Finite-size gap criteria for a 6-state chain with a matrix-product ground state

On an infinite chain with the states |0⟩, |1⟩, |2⟩, |3⟩, |4⟩, |5⟩, Ω has amplitudes ⋯A(s₁)A(s₂)⋯, where
A(0) = [[0,0,0], [1,0,0], [0,−1,0]]
A(1) = [[1,0,0], [0,−2,0], [0,0,−1]]
A(2) = [[0,0,1], [0,0,0], [0,0,0]]
A(3) = [[0,0,0], [0,0,0], [2,0,0]]
A(4) = [[0,0,0], [1,0,0], [0,−3,0]]
A(5) = [[0,1,0], [0,0,1], [0,0,0]]
In H = Σhᵢ, each h projects 2 adjacent sites on the kernel of their density matrix in Ω. Bound the bulk gap Δ.

All bounds are rounded outwards (lower ones down, upper ones up). The percentage width comes from the printed bounds, as does the percentage after “at least”, which is rounded down.

The entries of A(s₁)A(s₂) give the 2-site states that occur in Ω:
(1,1): |11⟩ + 2|23⟩ + |50⟩ + |54⟩
(1,2): |15⟩ − |20⟩ − 3|24⟩ − 2|51⟩
(1,3): |12⟩ − |21⟩ + |55⟩
(2,1): |01⟩ − 2|10⟩ − 2|14⟩ + |41⟩ + 2|53⟩
(2,2): |05⟩ + 4|11⟩ + |45⟩ − |50⟩ − 3|54⟩
(2,3): |02⟩ − 2|15⟩ + |42⟩ − |51⟩
(3,1): −|00⟩ − |04⟩ − 2|13⟩ + 2|31⟩ − 3|40⟩ − 3|44⟩
(3,2): 2|01⟩ + |10⟩ + 3|14⟩ + 2|35⟩ + 6|41⟩
(3,3): −|05⟩ + |11⟩ + 2|32⟩ − 3|45⟩
They span 9 of 36 dimensions. Products of length 2 span all 3×3 matrices and 3 sites have exactly 9 zero-energy states. So on any longer stretch those differ only by their end indices, and Ω is the infinite chain's only one. The range of h is the orthogonal complement, spanned by these vectors:
|03⟩; |22⟩; |25⟩; |30⟩; |33⟩; |34⟩; |43⟩; |52⟩
|00⟩ − |04⟩; |13⟩ + |31⟩; |00⟩ + |04⟩ − |13⟩; |00⟩ + |13⟩ − |40⟩; |00⟩ + |13⟩ − |44⟩
|10⟩ − |14⟩ + |35⟩; |01⟩ − |10⟩ + |14⟩ + |35⟩ − |41⟩; 2|01⟩ + |10⟩ − |14⟩ − |35⟩ − |53⟩; |01⟩ + |10⟩ + |14⟩ − |41⟩ + 2|53⟩
|02⟩ − |42⟩; |02⟩ + |20⟩ − |24⟩ + |51⟩; |15⟩ + |24⟩ + |42⟩ − |51⟩; |02⟩ − 2|20⟩ + |51⟩
|05⟩ − |32⟩ − |45⟩; |05⟩ − |11⟩ + |23⟩ + |32⟩ − |54⟩; 2|05⟩ + |32⟩ − |50⟩ + |54⟩; 2|05⟩ − |23⟩ + |32⟩ + 2|50⟩
|12⟩ + |21⟩; |12⟩ − |55⟩

H² is H plus anticommutators, and only those of overlapping terms can be negative. Projectors obey {h₁,h₂} ≥ −c(h₁ + h₂), where c² is the largest eigenvalue x < 1 of h₁h₂. Its distinct blocks with such an x above 0:
On the 23 states connected to |000⟩ h₁ and h₂ have ranks 19 and 19; x = 0.6472
On the 30 states connected to |001⟩ h₁ and h₂ have ranks 22 and 22; x = 0.7125
On the 34 states connected to |002⟩ h₁ and h₂ have ranks 23 and 23; x = 0.5925
On the 11 states connected to |003⟩ h₁ and h₂ have ranks 10 and 10; (49x − 1)(x − 1)⁹ = 0; x = 1/49
On the 36 states connected to |005⟩ h₁ and h₂ have ranks 25 and 25; x = 0.6139
On the 27 states connected to |012⟩ h₁ and h₂ have ranks 18 and 18; x = 0.7056
On the 13 states connected to |022⟩ h₁ and h₂ have ranks 10 and 10; (x − 1)⁷(99225x³ − 60795x² + 2257x − 16) = 0; x = 0.5735
On the 21 states connected to |025⟩ h₁ and h₂ have ranks 15 and 15; x = 0.6819
On the 5 states connected to |122⟩ h₁ and h₂ have ranks 4 and 4; (9x − 1)(x − 1)³ = 0; x = 1/9
So c ≤ 0.845: H² ≥ (1 − 2c)H has coefficient −0.69 and fails.

Finite-size criteria. Let εₘ be the least nonzero level of m consecutive terms. Here ε₃ ≥ 0.1822, so for weights wⱼ the translates of (Σwⱼhⱼ)² sum to at least ε₃(Σwⱼ)²H/3, by Cauchy–Schwarz. That sum counts the products of terms n apart with weight qₙ = Σwⱼwⱼ₊ₙ. Compared with q₁H², it lacks only products of commuting terms, which are ≥ 0, and h² = h bounds its excess.
Knabe's flat weights: w = (1, 1, 1), q = (3, 2, 1), so 2H² + H ≥ (3²/3)·0.1822H, which is empty unless ε₃ > 1/3.
Gosset and Mozgunov's j(m + 1 − j): w = (3, 4, 3), q = (34, 24, 9), so 24H² + 10H ≥ (10²/3)·0.1822H, which is empty unless ε₃ > 3/10.

The transfer map E(X) = ΣA(s)XA(s)ᵀ is [[1,1,1], [2,4,1], [4,10,1]] on X₁₁,X₂₂,X₃₃, [[−2,1], [−4,2]] on X₁₂,X₂₃ (likewise transposed) and −1 on X₁₃ (likewise transposed). From (x + 1)³x⁵(x − 7) = 0 its top eigenvalue is λ = 7, with left eigenvector L = diag(2, 4, 1) and right R = diag(1, 2, 4). The next in modulus is −1, so the correlation length is 0.514.

One site has density matrix [[3,0,0,0,5,0], [0,19,0,0,0,0], [0,0,4,0,0,0], [0,0,0,2,0,0], [5,0,0,0,11,0], [0,0,0,0,0,10]]/49. A single mode Σₓe^(ikx)(Oₓ − ⟨O⟩)Ω is orthogonal to Ω, so Δ is at most its energy f/S, where f and S are the Fourier sums over all x of ⟨O₀†HOₓ⟩ and of the connected Cₓ = ⟨O₀†Oₓ⟩. The 9 best distinct bounds from the |s⟩⟨t|, with k the best multiple of π/2 or π/3 for each O:
O | ⟨O⟩ | C₀, C₁, C₂ | f | k | S | Δ ≤
|1⟩⟨0| | 0 | 3/49, −2/343, −6/2401 | 0.04764 − 0.0001884 cos k | 2π/3 | 167/2401 | 0.687
|1⟩⟨1| | 19/49 | 570/2401, 108/2401, 0 | 0.225 + 0.0562 cos k | 0 | 786/2401 | 0.859
|1⟩⟨2| | 0 | 4/49, −4/343, 4/2401 | 0.0687 − 0.00551 cos k | π | 16/147 | 0.682
|1⟩⟨3| | 0 | 2/49, −2/343, 2/2401 | 6878/156065 − (86/31213) cos k | π | 8/147 | 783/910
|1⟩⟨4| | 0 | 11/49, 2/49, −10/2401 | 0.185 + 0.0270 cos k | 0 | 715/2401 | 0.712
|1⟩⟨5| | 0 | 10/49, 12/343, −4/343 | 0.1335 + 0.02088 cos k | π/3 | 86/343 | 0.575
|4⟩⟨1| | 0 | 19/49, 2/49, −10/2401 | 0.359 − 0.0173 cos k | 0 | 0.461 | 0.742
|4⟩⟨4| | 11/49 | 418/2401, −179/4802, 16/2401 | 0.19652 − 0.013531 cos k | π | 0.26420 | 0.796
|5⟩⟨5| | 10/49 | 390/2401, −72/2401, 16/2401 | 0.1818 − 0.008185 cos k | π | 0.2380 | 0.799
Optimizing a plane wave of one tensor B that replaces the A's on 1, 2 sites (45, 270 parameters, 0.2 s) gives Δ ≤ 0.255, 0.241 at k = 11π/48, 3π/8.

The lower bounds from each length follow, but no length makes a finite-size criterion positive. A semidefinite program also finds a γ for which H² − γH splits into positive m-term pieces and positive distant products, so Δ ≥ γ.
m | largest matrix | εₘ ≥ | unknowns in the program | γ | seconds
2 | 36 | 0.1559 | 56 | fails (≈ −0.27) | 0.1
3 | 184 | 0.1822 | 2525 | 0.229 | 7

So 0.229 ≤ Δ ≤ 0.241, a width of 5.0% of the upper bound. The level ε₃ ≤ 0.1823, with 46, 51, 3% of its energy on successive terms, lies at least 20% below Δ: the ends put it inside the bulk gap.